The monomer–dimer gas on the deltoidal trihexagonal lattice

The infinite deltoidal trihexagonal lattice has sites A to F in each cell (r₁,r₂). The bonds are A–B, A–C, A–F(0,−1), B–D(−1,0), B–E, B–E(0,−1), C–D, C–E, C–E(1,−1), D–F, E–F, E–F(−1,0) and their translates, where a bare letter means cell 0. Dimers cover bonds, no two sharing a site, with activity z = 1. Bound the pressure p = lim (ln Z)/N per site.

Bounds are rounded outwards (lower ones down, upper ones up). Gaps and percentages come from the printed numbers.

By Heilmann–Lieb the matching polynomial's roots are real, with squares x ≤ 4(6 − 1) = 20. So p is the mean of g(x) = ½ ln(1 + x), whose derivatives alternate in sign. By Godsil, ⟨xᵏ⟩ counts closed walks of length 2k on the tree of self-avoiding paths.

From A or D, the paths of 1, 2, … steps number 3, 9, 36, 102, 318, and the closed walks of 2, 4, … steps 3, 3² + 3×3 = 18, 3³ + 2×3×9 + 3×3² + 36 = 144, then 1344 and 13674.
From B, C or F, the paths of 1, 2, … steps number 4, 14, 42, 130, 370, and the closed walks of 2, 4, … steps 4, 4² + 2×2 + 2×5 = 30, 4³ + 2×4×14 + 2×2² + 2×5² + 42 = 276, then 2794 and 29824.
From E, the paths of 1, 2, … steps number 6, 18, 54, 150, 474, and the closed walks of 2, 4, … steps 6, 6² + 6×3 = 54, 6³ + 2×6×18 + 6×3² + 54 = 540, then 5694 and 62124.
With six rings of 4 bonds per cell, the mean first departs from that on the tree of all non-reversing paths at k = 4: 2802 − 8×6/6 = 2794.

For k = 0, 1, …, the moments mₖ = ⟨xᵏ⟩ begin 1, 4, 30, 276, 2794, 29824, 329120, 3716136. The means of (20 − x)xᵏ begin 16, 50, 324, 2726, 26056, 267360.

A Gauss, Radau or Lobatto rule replaces the spectrum by a few weighted nodes with the same moments up to order K, fixing none, one or both ends of x's range as nodes. The others are the roots of a polynomial that is orthogonal under the weight which vanishes at those ends. The rule integrates a Hermite interpolant of g, whose remainder has one sign, so rules with a node at 0 give lower bounds and the others upper bounds.
K = 1: Lobatto gives (4/5) g(0) + (1/5) g(20), so p ≥ 0.304.
   Gauss gives g(4), so p ≤ 0.805.
K = 2: Radau gives (7/15) g(0) + (8/15) g(15/2), so p ≥ 0.570.
   Radau gives (128/135) g(25/8) + (7/135) g(20) ≈ 0.672 + 0.079, so p ≤ 0.751.
K = 3: Lobatto gives (671/1620) g(0) + 0.5707 g(162/25) + (51/3380) g(20) ≈ 0 + 0.574 + 0.023, so p ≥ 0.597.
   Gauss, from the roots of 7x² − 78x + 102, gives 0.6936 g((39 − √807)/7) + 0.3064 g((39 + √807)/7) ≈ 0.320 + 0.362, so p ≤ 0.682.
K = 4: Radau, from the roots of 51x² − 724x + 1911, gives (545/1911) g(0) + 0.5068 g(3.505) + 0.2080 g(10.69) ≈ 0 + 0.381 + 0.256, so p ≥ 0.637.
   Radau, from the roots of 671x² − 6854x + 7831, gives 0.6516 g(1.311) + 0.3445 g(8.904) + 0.003917 g(20) ≈ 0.273 + 0.395 + 0.006, so p ≤ 0.674.
K = 5: Lobatto, from the roots of 7831x² − 104894x + 252767, gives 0.2644 g(0) + 0.4998 g(3.151) + 0.23482 g(10.244) + 0.0009945 g(20) ≈ 0 + 0.3557 + 0.2841 + 0.0015, so p ≥ 0.641.
   Gauss, from the roots of 545x³ − 9494x² + 40001x − 25604, gives 0.4963 g(0.7770) + 0.3492 g(5.358) + 0.1545 g(11.29) ≈ 0.143 + 0.323 + 0.194, so p ≤ 0.660.
K = 6: Radau, from the roots of 12802x³ − 265939x² + 1548998x − 2209891, gives 0.2076 g(0) + 0.42946 g(2.1188) + 0.24432 g(6.9766) + 0.118648 g(11.6778) ≈ 0 + 0.24424 + 0.25367 + 0.15067, so p ≥ 0.6485.
   Radau, from the roots of 668408x³ − 11079021x² + 43289802x − 24810469, gives 0.466941 g(0.68985) + 0.358184 g(4.8965) + 0.174614 g(10.989) + 0.000261133 g(20) ≈ 0.1225 + 0.3178 + 0.2169 + 0.0004, so p ≤ 0.6576.

Gaps are relative to the last row's midpoint, p ≈ 0.652, and some odd K are skipped.
K | p ≥ | p ≤ | gap/p
6 | 0.6485 | 0.6576 | 1.4%
7 | 0.6495 | 0.6541 | 0.71%
8 | 0.6513 | 0.6537 | 0.37%
10 | 0.65207 | 0.65271 | 0.098%
12 | 0.65226 | 0.65244 | 0.028%
14 | 0.652314 | 0.652366 | 0.0080%
These rules and 14 exact moments took 1 s. The Mayer series begins 2 − 15/2 + 46 − 1397/4 ≈ −308.8, with growing terms. Over a range of z, K = 8 gives:
z | p ≥ | p ≤
1/4 | 0.295704 | 0.295727
1/2 | 0.45322 | 0.45355
1 | 0.6513 | 0.6537
2 | 0.8834 | 0.8931
4 | 1.139 | 1.167
10 | 1.501 | 1.570

The covered share of the sites is ρ = ⟨zx/(1 + zx)⟩. Its derivatives in x alternate too, and the rules without the top node are Padé approximants. These are the first few.
ρ ≤ 4z/(1 + 4z) = 0.8000
ρ ≥ 8z/(2 + 15z) ≥ 0.4705
ρ ≤ (28z + 102z²)/(7 + 78z + 102z²) ≤ 0.6952
ρ ≥ (204z + 1366z²)/(51 + 724z + 1911z²) ≥ 0.5845
ρ ≤ (2180z + 21626z² + 25604z³)/(545 + 9494z + 40001z² + 25604z³) ≤ 0.6532
K = 14 gives 0.62953 ≤ ρ ≤ 0.62995. The Bethe approximation, which ignores rings, gives p ≈ 0.6511, and that lies 0.19% of p below the lower bound.